The second electron miniband of an InGaAs-based superlattice with five layers in 17.5 nm

At zero in-plane momentum, an electron's envelope u(z) has H = −(d/dz) p (d/dz) + V, with p = (38.1/m) meV nm² for a relative mass m. These model layers repeat without end:

layer | material | d (nm) | V (meV) | m
1 | In0.52Al0.48As | 2 | 520 | 0.075
2 | In0.53Ga0.47As | 5 | 0 | 0.043
3 | In0.52Al0.48As | 3 | 520 | 0.075
4 | In0.53Ga0.47As | 5 | 0 | 0.043
5 | InP | 2.5 | 240 | 0.08

Enclose miniband 2 for all Bloch vectors, in meV.

All bounds are rounded outwards (lower ones down, upper ones up). Widths, gaps and percentages come from the printed bounds.

A free (Neumann) cut lets u jump, so it can only lower the levels. A hard (Dirichlet) one forces u = 0, and can only raise them. Neither leaves any dependence on the Bloch vector. Cutting all five interfaces leaves boxes with levels V + p(jπ/d)², from j = 0 if free and j = 1 if hard. Here p ≈ 508.0, 886.0, 508.0, 886.0, 476.3 and pπ²/d² ≈ 1253, 349.8, 557.1, 349.8, 752.1. Rounded outwards, the free levels start 0, 0, 240 and the hard ones 350, 350, 993.

Cutting through the middles of layers 1 and 3 leaves two wells.

between layers | lowest free levels ≥ | lowest hard levels ≤
1 and 3 | 106.7, 428.2 | 143.7, 599.6
3 and 1 | 98.7, 355.5 | 108.3, 423.5

Sorted, these put miniband 2 in [106.7, 143.7] and miniband 3 above 355.5, which proves a gap between them.

Each level is certified by a count. A layer's solution with end values u and w gives ⟨H − E⟩ = a(u² + w²) − 2buw, where q = √(|E − V|/p), a = pq cot qd and b = pq/sin qd (hyperbolic if E < V). Adding these forms gives an exact Schur complement, a cyclic matrix in which neighbouring interfaces couple by −b (the last by +b if u is antiperiodic). So the levels below E number Σ ⌊qd/π⌋, over layers with E > V, plus that matrix's negative pivots (Wittrick–Williams).

By Floquet theory the bottom of miniband 2 is the second antiperiodic level. At E = 123.1, with p and q unrounded in the later columns:

layer | E − V | q | qd | a | b
1 | −396.9 | 0.8839 | 1.768 | 475.98 | 157.90
2 | 123.1 | 0.3727 | 1.864 | −99.59 | 344.95
3 | −396.9 | 0.8839 | 2.652 | 453.52 | 63.66
4 | 123.1 | 0.3727 | 1.864 | −99.59 | 344.95
5 | −116.9 | 0.4954 | 1.239 | 279.22 | 149.29

From the interface before layer 1, the diagonal is 755.20, 376.39, 353.93, 353.93, 179.63 and the corner entry 149.29. These rounded entries have pivots 755, 343, 7.4, −194, 43.5, of the same signs as the exact ones, so the count is 0 + 1 = 1 and the bottom is above 123.1.

The top of miniband 2 is the second periodic level. At E = 126.3:

layer | E − V | q | qd | a | b
1 | −393.7 | 0.8803 | 1.761 | 474.46 | 158.46
2 | 126.3 | 0.3775 | 1.888 | −109.73 | 352.06
3 | −393.7 | 0.8803 | 2.641 | 451.78 | 64.09
4 | 126.3 | 0.3775 | 1.888 | −109.73 | 352.06
5 | −113.7 | 0.4886 | 1.222 | 276.99 | 150.25

From the interface before layer 1, the diagonal is 751.45, 364.73, 342.05, 342.05, 167.26 and the corner entry −150.25. These rounded entries have pivots 751, 331, −32.1, 470, −2.9, of the same signs as the exact ones, so the count is 0 + 2 = 2 and the top is below 126.3.

Bisecting on the same count gives the levels for each choice of cut:

cut at | bottom ≥ | top ≤ | excess over the last row's width | time
every interface | 0 | 350 | 1.1×10⁴% | –
every barrier | 106.7 | 143.7 | 1097% | 0.2 s
middle of layer 1 only | 113.0 | 138.0 | 709% | 76 ms on average
middle of layer 2 only | 122 | 373 | 8023% | –
middle of layer 3 only | 118.4 | 129.3 | 253% | –
middle of layer 4 only | 116 | 332 | 6890% | –
middle of layer 5 only | 123.10 | 128.45 | 73% | –
no cut | 123.17 | 126.26 | – | 57 ms

The free cut in layer 1 loses about 10 at the bottom. Adding γu² just after it and subtracting γu² just before it changes nothing in the uncut crystal, but makes the bound 119.73 at γ = 190, 123.17 at γ = 390 and 104.76 at γ = 780 meV nm. These γ are chosen from the uncut crystal's edge state, as about half, once and twice its p(du/dz)/u ≈ 388 there.

With no cut, the bottom is also at most 123.18 and the top at least 126.25, so the width lies in [3.07, 3.09]. Miniband 1 ends in [103.21, 103.22], so the gap below lies in [19.95, 19.97]. Miniband 3 starts in [372.97, 372.98], so the gap above lies in [246.71, 246.73].